Random isotopes in a harmonic checkerboard lattice: the zero-point energy

Atoms of mass 1 on the infinite checkerboard lattice (a square lattice with both diagonals in every second square) have one displacement x each. A site has 4 square bonds and 2 diagonal bonds. A bond costs ½K(x_i − x_j)², with K = 2 (square) and 1 (diagonal). Independently, with probability 2/3, each atom has its mass multiplied by 9.
Bound the quantum ground-state energy per atom, e, with ħ = 1.

Bounds and ranges, including those in percent, are rounded outwards (lower ends down, upper ends up). Gaps and other percentages come from the printed bounds.

Let ξ = 1 or 1/9 be the factor on an atom's inverse mass, so that ξ_k = ⟨ξᵏ⟩ = 11/27, 83/243, 731/2187, 6563/19683, 59051/177147. With D the force-constant matrix in mass-weighted coordinates, e = ½ tr √D per atom. This is 1.5282 to 1.5283 if every ξ = 1, and 0.5094 to 0.5095 if every ξ = 1/9. It is jointly concave in the ξ's and, as a trace norm, jointly convex in their square roots. By Jensen's inequality, the uniform crystal with ξ = 11/27 gives e ≤ 0.976, and that with ξ = 25/81 = ⟨√ξ⟩² gives e ≥ 0.849. The latter is also the energy of two pure domains, up to rounding.

At most μ₀ = 1 mode per atom can have ω > 0. The moments μ_k = tr Dᵏ per atom are sums over closed walks on the atoms. Staying has the weight 10/m, and stepping along a bond −K/m. Using one atom j times brings a factor ξ_j:
μ₁ = 10ξ₁ = 110/27
μ₂ = 100ξ₂ + 18ξ₁² = 9026/243
μ₃ = 1000ξ₃ + 540ξ₁ξ₂ − 48ξ₁³ = 2664724/6561
μ₄ = 10000ξ₄ + 7200ξ₁ξ₃ + 3666ξ₂² − 1404ξ₁²ξ₂ + 160ξ₁⁴ ≈ 4667.318
μ₅ = 100000ξ₅ + 90000ξ₁ξ₄ + 93300ξ₂ξ₃ − 11100ξ₁²ξ₃ − 11820ξ₁ξ₂² + 5120ξ₁³ξ₂ − 640ξ₁⁵ ≈ 55145.64

Now 2e sums ω over the modes, and μ_k sums ω²ᵏ. By Hölder's inequality, e ≤ ½√(μ₀μ₁) ≤ 1.0093 and e ≥ ½√(μ₁³/μ₂) ≥ 0.6746. Polynomials that are nonnegative for ω ≥ 0 and have no odd power beyond ω, summed over the modes, do better:
(ω − 1)²(ω − 3.5)²(ω² + 9ω + 23.75) = ω⁶ − 30ω⁴ + 375.9375ω² − 637.875ω + 290.9375 ≥ 0, so 1275.75e ≤ 290.9375μ₀ + 375.9375μ₁ − 30μ₂ + μ₃, or e ≤ 0.8735.
ω(ω − 1.5)²(ω − 3.5)²(484ω³ + 4840ω² + 16741ω + 21000) = 484ω⁸ − 14477ω⁶ + 143545.75ω⁴ − 641076.1875ω² + 578812.5ω ≥ 0, so 1157625e ≥ 641076.1875μ₁ − 143545.75μ₂ + 14477μ₃ − 484μ₄, or e ≥ 0.7780.

Such polynomials with n double roots need the moments up to μ_2n, and the best roots are Gauss nodes. The moments are exact, from an expansion in the fluctuations of ξ with the listed number of terms.
n | μ_2n/μ_(2n−1) | terms | e ≥ | e ≤ | gap/upper bound | seconds from n − 1 to n
2 | 11.5 | 410 | 0.782 | 0.871 | 10% | 0.003
3 | 12.1 | 3234 | 0.8345 | 0.8608 | 3.1% | 0.007
4 | 12.5 | 23306 | 0.8431 | 0.8581 | 1.7% | 0.04
5 | 12.7 | 161456 | 0.8459 | 0.8558 | 1.2% | 0.4
6 | 13.0 | 1080748 | 0.8492 | 0.8549 | 0.67% | 4
In all, 0.8492 ≤ e ≤ 0.8549.

The random mixture lies 0.01% to 0.70% above two pure domains, so zero-point motion strictly favours demixing. At other probabilities, with n = 5 or the domains for the lower bound:
probability | μ₁ | μ₂ | e ≥ | e ≤ | excess over domains
0.1 | 82/9 | 105.07 | 1.4263 (domains) | 1.4297 | at most 0.24%
0.25 | 70/9 | 6982/81 | 1.2735 (domains) | 1.2796 | at most 0.48%
0.5 | 50/9 | 4550/81 | 1.0188 (domains) | 1.0266 | at most 0.77%
0.75 | 10/3 | 754/27 | 0.7641 (domains) | 0.7699 | at most 0.76%
0.9 | 2 | 2662/225 | 0.6112 (domains) | 0.6148 | at most 0.58%